The monomer–dimer gas on the edge-decorated cubic lattice

The infinite edge-decorated cubic lattice has sites A, B, C and D in each cell (r₁,r₂,r₃). The bonds are A–C, A–C(0,0,−1), B–C, B–C(−1,0,0), C–D, C–D(0,−1,0) and their translates, where a bare letter means cell 0. Dimers cover bonds, no two sharing a site, with activity z = 1. Bound the pressure p = lim (ln Z)/N per site.

Bounds are rounded outwards (lower ones down, upper ones up). Gaps and percentages come from the printed numbers.

By Heilmann–Lieb the matching polynomial's roots are real, with squares x ≤ 4(6 − 1) = 20. So p is the mean of g(x) = ½ ln(1 + x), whose derivatives alternate in sign. By Godsil, ⟨xᵏ⟩ counts closed walks of length 2k on the tree of self-avoiding paths.

From A, B or D, the paths of 1, 2, … steps number 2, 10, 10, 50, 50, and the closed walks of 2, 4, … steps 2, 2² + 2×5 = 14, 2³ + 2×2×10 + 2×5² + 10 = 108, then 886 and 7572.
From C, the paths of 1, 2, … steps number 6, 6, 30, 30, 150, and the closed walks of 2, 4, … steps 6, 6² + 6×1 = 42, 6³ + 2×6×6 + 6×1² + 30 = 324, then 2658 and 22716.
With three rings of 8 bonds per cell, the mean first departs from that on the tree of all non-reversing paths at k = 8: 8200569 − 16×3/4 = 8200557.

For k = 0, 1, …, the moments mₖ = ⟨xᵏ⟩ begin 1, 3, 21, 162, 1329, 11358, 99906, 897732. The means of (20 − x)xᵏ begin 17, 39, 258, 1911, 15222, 127254.

A Gauss, Radau or Lobatto rule replaces the spectrum by a few weighted nodes with the same moments up to order K, fixing none, one or both ends of x's range as nodes. The others are the roots of a polynomial that is orthogonal under the weight which vanishes at those ends. The rule integrates a Hermite interpolant of g, whose remainder has one sign, so rules with a node at 0 give lower bounds and the others upper bounds.
K = 1: Lobatto gives (17/20) g(0) + (3/20) g(20), so p ≥ 0.228.
   Gauss gives g(3), so p ≤ 0.694.
K = 2: Radau gives (4/7) g(0) + (3/7) g(7), so p ≥ 0.445.
   Radau gives (289/301) g(39/17) + (12/301) g(20) ≈ 0.572 + 0.061, so p ≤ 0.633.
K = 3: Lobatto gives (191/344) g(0) + 0.4405 g(86/13) + (1/232) g(20) ≈ 0 + 0.4471 + 0.0066, so p ≥ 0.453.
   Gauss, from the roots of 4x² − 33x + 15, gives 0.65444 g((33 − √849)/8) + 0.34556 g((33 + √849)/8) ≈ 0.12890 + 0.37511, so p ≤ 0.505.
K = 4: Radau, from the roots of x² − 13x + 37, gives (19/37) g(0) + 0.2786 g((13 − √21)/2) + 0.2079 g((13 + √21)/2) ≈ 0 + 0.230 + 0.237, so p ≥ 0.467.
   Radau, from the roots of 191x² − 1495x + 531, gives 0.6312 g(0.3730) + 0.36762 g(7.4543) + (19/15677) g(20) ≈ 0.1000 + 0.3924 + 0.0018, so p ≤ 0.495.
K = 5: Lobatto, from the roots of 177x² − 2236x + 6119, gives 0.5106 g(0) + 0.26479 g(4.0086) + 0.22451 g(8.6242) + (5/42932) g(20) ≈ 0 + 0.21331 + 0.25418 + 0.00018, so p ≥ 0.4676.
   Gauss, from the roots of 19x³ − 267x² + 868x − 75, gives 0.54505 g(0.08882) + 0.28167 g(4.908) + 0.17328 g(9.056) ≈ 0.0232 + 0.2502 + 0.2000, so p ≤ 0.4734.
K = 6: Radau, from the roots of x³ − 19x² + 110x − 187, gives (94/187) g(0) + 0.166442 g(3.04433) + 0.214583 g(6.48781) + 0.116301 g(9.46786) ≈ 0 + 0.11629 + 0.21601 + 0.13656, so p ≥ 0.4688.
   Radau, from the roots of 12497x³ − 170891x² + 533934x − 36195, gives 0.5377 g(0.06932) + 0.27425 g(4.6828) + 0.18804 g(8.9225) + 3.336×10⁻⁵ g(20) ≈ 0.0180 + 0.2382 + 0.2158 + 0.0001, so p ≤ 0.4721.

Gaps are relative to the last row's midpoint, p ≈ 0.469, and some odd K are skipped.
K | p ≥ | p ≤ | gap/p
6 | 0.4688 | 0.4721 | 0.70%
7 | 0.46890 | 0.46954 | 0.14%
8 | 0.46902 | 0.46940 | 0.081%
10 | 0.469047 | 0.469089 | 0.0090%
12 | 0.4690496 | 0.4690542 | 0.00098%
14 | 0.46904984 | 0.46905036 | 0.00011%
These rules and 14 exact moments took 0.4 s. The Mayer series begins 3/2 − 21/4 + 27 − 1329/8 ≈ −142.9, with growing terms. At K = 8, knowing only x ≤ 40 gives p ≤ 0.46947, and having no ceiling p ≤ 0.46954, which multiply the gap by 1.2 and 1.4.

The covered share of the sites is ρ = ⟨zx/(1 + zx)⟩. Its derivatives in x alternate too, and the rules without the top node are Padé approximants. These are the first few.
ρ ≤ 3z/(1 + 3z) = 0.7500
ρ ≥ 3z/(1 + 7z) = 0.3750
ρ ≤ (12z + 15z²)/(4 + 33z + 15z²) ≤ 0.5193
ρ ≥ (3z + 18z²)/(1 + 13z + 37z²) ≥ 0.4117
ρ ≤ (57z + 402z² + 75z³)/(19 + 267z + 868z² + 75z³) ≤ 0.4345
K = 14 gives 0.4170972 ≤ ρ ≤ 0.4171011. The Bethe approximation, which ignores rings, gives p ≈ 0.46904953, and that lies 6.6×10⁻⁵% of p below the lower bound.